Testing the harmonic approximation for a cosh-type well in four-dimensional hyperbolic space

(a) A particle in four-dimensional hyperbolic space of curvature −1 has H = −∇² + V with V = (1/2) cosh²r − sech⁴r (ħ²/2m = 1), where r is the distance from a fixed point. E₀ is its lowest energy. Let C be the estimate of E₀ from the harmonic approximation at the minimum of V. Prove or refute the claim E₀ ≥ C.
(b) As in (a), with V = cosh²r − sech⁴r.

Bounds are rounded outwards (lower ones down, upper ones up), and in the proof C is rounded towards E₀. Gaps and percentages come from the rounded numbers as printed.

(a) The ground state has no node, so work among radial states. Here ∇²ψ = ψ″ + 3ψ′ coth r, with weight sinh³r. Put y = sech²r ∈ (0, 1], so that y′ = −2y tanh r, tanh²r = 1 − y and V = 1/(2y) − y².

V is least at r = 0, where V ≈ −1/2 + (5/2)r², a 4-dimensional oscillator. So C = −1/2 + 4√(5/2) = 2√10 − 1/2 < 5.83.

For real W(r), integrating ‖ψ′ + Wψ‖² by parts gives H = A†A + U, with A = d/dr + W and U = V + div W − W², where div W = W′ + 3W coth r. As A†A ≥ 0, E₀ ≥ inf U, and a number lies under U if the difference can be written with no negative term. With W = (a + by + ky²) tanh r, U = 1/(2y) + 3a − a² + (a² − 2ab + a + b)y + (2ab − 2ak − b² + 3b − k − 1)y² + (2ak + b² − 2bk + 5k)y³ + (2bk − k²)y⁴ + k²y⁵, and inf U is largest near a = 3.38, b = −4.25 and k = 3.29. For W = (10/3 − 4y + 3y²) tanh r,
  div W = 10 − 2y/3 − 15y² + 15y³ and W² = 100/9 − 340y/9 + 188y²/3 − 60y³ + 33y⁴ − 9y⁵
  U = 1/(2y) − 10/9 + 334y/9 − 236y²/3 + 75y³ − 33y⁴ + 9y⁵
  y(U − 49/8) = 1/2 − 521y/72 + 334y²/9 − 236y³/3 + 75y⁴ − 33y⁵ + 9y⁶ = (y − 1/6)²[(y − 2/3)²[9(y − 1)² + 109/4] + 173/3600 + y/12 + y²/2] + (121/300)(y − 47/132)² ≥ 0
so E₀ ≥ 49/8 > 6.12. That exceeds C, so the claim is true here.

Upper bound. The mean energy of any trial state is at least E₀. The state ψ = (sech r)^a has ⟨yⁿ⁺¹⟩/⟨yⁿ⟩ = (2a + 2n − 3)/(2a + 2n + 1), and kinetic energy 4a²/(2a + 1). So ⟨H⟩ = 4a²/(2a + 1) + (2a − 1)/(2(2a − 5)) − (2a − 1)(2a − 3)/((2a + 1)(2a + 3)), which has a minimum near a = 3.24, and a = 3 gives E₀ ≤ 36/7 + 5/2 − 5/21 = 311/42 < 7.41.

A more flexible state does better. Take ψ = (1 − y/2)φ with φ = (sech r)^(7/2), so that ψ′/φ = (11y/4 − 7/2) tanh r. Averaging over the normalized φ², ⟨yⁿ⁺¹⟩/⟨yⁿ⟩ = (n + 2)/(n + 4), so ⟨1/y⟩ = 3, ⟨y⟩ = 1/2, ⟨y²⟩ = 3/10, ⟨y³⟩ = 1/5 and ⟨y⁴⟩ = 1/7. Then
  norm = ⟨1 − y + y²/4⟩ = 1 − 1/2 + 3/40 = 23/40
  kinetic = ⟨49/4 − 63y/2 + 429y²/16 − 121y³/16⟩ = 49/4 − 63/4 + 1287/160 − 121/80 = 97/32
  potential = ⟨1/(2y) − 1/2 + y/8 − y² + y³ − y⁴/4⟩ = 3/2 − 1/2 + 1/16 − 3/10 + 1/5 − 1/28 = 519/560
and E₀ ≤ (97/32 + 519/560)/(23/40) = 4433/644 < 6.89.

So 6.12 ≤ E₀ ≤ 6.89, a gap of 11% of the zero-point energy (7.10). Numerically (uncertified) E₀ ≈ 6.601. On the same scale the lower bound misses it by 6.8%, and the upper bounds 7.41 and 6.89 by 11% and 4.1%. C ≈ 5.825 lies below the numerical E₀ by 11% of that scale.

(b) Put y = sech²r ∈ (0, 1], so that y′ = −2y tanh r, tanh²r = 1 − y and V = 1/y − y².

V is least at r = 0, where V ≈ 3r², a 4-dimensional oscillator. So C = 4√3 < 6.929.

With W = a tanh r, U = 1/y + 3a − a² + (a² + a)y − y², and inf U is largest near a = 2.55. For W = (5/2) tanh r,
  div W = 15/2 + 5y/2 and W² = 25/4 − 25y/4
  U = 1/y + 5/4 + 35y/4 − y²
  y(U − 7) = 1 − 23y/4 + 35y²/4 − y³ = (y − 7/20)²(161/20 − y) + 111/8000 + 3y/400 ≥ 0
so E₀ ≥ 7. That exceeds C, so the claim is true here.

Upper bound. The state ψ = (sech r)^a has ⟨yⁿ⁺¹⟩/⟨yⁿ⟩ = (2a + 2n − 3)/(2a + 2n + 1), and kinetic energy 4a²/(2a + 1). So ⟨H⟩ = 4a²/(2a + 1) + (2a − 1)/(2a − 5) − (2a − 1)(2a − 3)/((2a + 1)(2a + 3)), which has a minimum near a = 3.54, and a = 7/2 gives E₀ ≤ 49/8 + 3 − 3/10 = 353/40 = 8.825.

A more flexible state does better. Take ψ = (1 − 3y/4)φ with φ = sech⁴r, so that ψ′/φ = (9y/2 − 4) tanh r. Averaging over the normalized φ², ⟨yⁿ⁺¹⟩/⟨yⁿ⟩ = (2n + 5)/(2n + 9), so ⟨1/y⟩ = 7/3, ⟨y⟩ = 5/9, ⟨y²⟩ = 35/99, ⟨y³⟩ = 35/143 and ⟨y⁴⟩ = 7/39. Then
  norm = ⟨1 − 3y/2 + 9y²/16⟩ = 1 − 5/6 + 35/176 = 193/528
  kinetic = ⟨16 − 52y + 225y²/4 − 81y³/4⟩ = 16 − 260/9 + 875/44 − 2835/572 = 2627/1287
  potential = ⟨1/y − 3/2 + 9y/16 − y² + 3y³/2 − 9y⁴/16⟩ = 7/3 − 3/2 + 5/16 − 35/99 + 105/286 − 21/208 = 5449/5148
and E₀ ≤ (2627/1287 + 5449/5148)/(193/528) = 21276/2509 < 8.480.

So 7.000 ≤ E₀ ≤ 8.480, a gap of 18% of the zero-point energy. Numerically (uncertified) E₀ ≈ 8.3086. On the same scale the lower bound misses it by 16%, and the upper bounds 8.825 and 8.480 by 6.2% and 2.1%. C ≈ 6.9282 lies below the numerical E₀ by 17% of that scale.